Band bottom of a tetragonal array of antidots with space group P4/mmm

A particle in the infinite continuum has H = −∇²/(4π²) + V. The cell is spanned by perpendicular vectors of lengths 1, 1 and 1.25. With centres in fractional coordinates, V = 1 in a ball of radius 0.29 centred at (0, 0, 1/2); and V = 0 elsewhere. Bound its least energy E₀.

Bounds are rounded outwards (lower ones down, upper ones up), and each term in a sum's upper bound is rounded up. Percentage widths come from the printed numbers.

The balls fill f = (4π/3)×0.29³/1.25 ≈ 0.081728 of the cell. So ⟨V⟩ ≈ 0.081728, its variance is σ² ≈ 0.075049, and 0 ≤ E₀ ≤ 0.0818. Wave vectors are listed in the reciprocal basis, so exp(2πi G·r) is periodic for integers G = (h, j, l), and |G|² = h² + j² + 0.64l². The ground state is periodic, and every wave but the constant has kinetic energy t = |G|² ≥ 0.64. Temple's bound is ⟨V⟩ − σ²/(0.64 − ⟨V⟩) ≥ −0.053, no better than min V. Capping all those t at 0.64 lowers H to 0.64 + V minus 0.64 times the projector on the constant. So E is a lower bound if 0.64 + V − E is positive, with harmonic mean at least 0.64. At E = 0.0325 that mean is 1/(0.081728/1.6075 + 0.918272/0.6075) ≈ 0.64004.

The Fourier coefficients are V(G) = V f F S, where F = 3(sin x − x cos x)/x³ at x = 2π|G| × radius, and S is the mean of exp(−2πi G·r) over the centres. Let w sum |V(G)|² over a set of equivalent G, so that by Parseval the w total σ². Off the constant, H ≥ t, so by the Schur complement any E below 0.64 with Σ w/(t − E) ≤ ⟨V⟩ − E is a lower bound. Try E = 0.0321, with F and w calculated from unrounded values:

G | count | t | x | F | S | w | w/(t − 0.0321) ≤
(0, 0, 1) | 2 | 0.64 | 1.46 | 0.803 | −1 | 0.00861440 | 0.01418
(1, 0, 0) | 4 | 1 | 1.82 | 0.705 | 1 | 0.0132805 | 0.01373
(1, 0, 1) | 8 | 1.64 | 2.33 | 0.551 | −1 | 0.0162434 | 0.01011
(1, 1, 0) | 4 | 2 | 2.58 | 0.475 | 1 | 0.00604029 | 0.00307
(0, 0, 2) | 2 | 2.56 | 2.92 | 0.371 | 1 | 0.0018400 | 0.00073
(1, 1, 1) | 8 | 2.64 | 2.96 | 0.357 | −1 | 0.00682884 | 0.00262
(1, 0, 2) | 8 | 3.56 | 3.44 | 0.221 | 1 | 0.0026143 | 0.00075
(2, 0, 0) | 4 | 4 | 3.64 | 0.168 | 1 | 0.00075490 | 0.00020

The remaining 0.0188, or 25% of σ², has t ≥ 4.56 and adds at most 0.00416. The total, 0.04955, is under ⟨V⟩ − E ≥ 0.04962, so E₀ ≥ 0.0321, which is worse than 0.0325.

Now keep all waves below t = Λ, and write [g] for a function's matrix in them. Schur's bound subtracts ([V²] − [V]²)/(Λ − E) from [V]. Capping the kinetic energy at Λ replaces [V] by [1/(Λ + V − E)]⁻¹ − Λ + E, since a positive g is at least [1/g]⁻¹. Either way, E is a lower bound if t plus that matrix has no eigenvalue below E.

waves | Λ | Ritz (upper) | Schur | capped | width/(⟨V⟩ − E₀) | time
1 | 0.640 | 0.082 | −0.031 | 0.032 | 170% | 3 ms
19 | 2.56 | 0.0544 | 0.0482 | 0.0492 | 18% | 3 ms
41 | 4.56 | 0.0529 | 0.0504 | 0.0507 | 7.5% | 5 ms
139 | 9.64 | 0.05262 | 0.05167 | 0.05172 | 3.1% | 20 ms
399 | 18.2 | 0.05235 | 0.05202 | 0.05203 | 1.1% | 0.2 s
1011 | 33.4 | 0.05228 | 0.05215 | 0.05215 | 0.44% | 2.4 s

So 0.05215 ≤ E₀ ≤ 0.05228. The table's percentages take ⟨V⟩ − E₀ as 0.029448. From 139 waves on, the width falls about as Λ^−1.6. The Ritz state has kinetic energy 0.019, and 3.3% of its weight in the balls, which fill 8.2%.

Second-order perturbation theory has Σw/t ≈ 0.0134600 + 0.0132805 + 0.0099045 + 0.0030201 + 0.0007188 + 0.0025867 + 0.0007344 + 0.0001887, plus at most 0.00413. Its energy, in [0.0337, 0.0379], is provably too low.

At other strengths:

V scaled by | ⟨V⟩ | capped, one wave | E₀ from 399 waves
−1 | −0.0817 | −0.4711 | [−0.1629, −0.1616]
0.25 | 0.0204 | 0.0149 | [0.01791, 0.01795]
1 | 0.0817 | 0.0325 | [0.05203, 0.05235]
4 | 0.3269 | 0.0455 | [0.0996, 0.1017]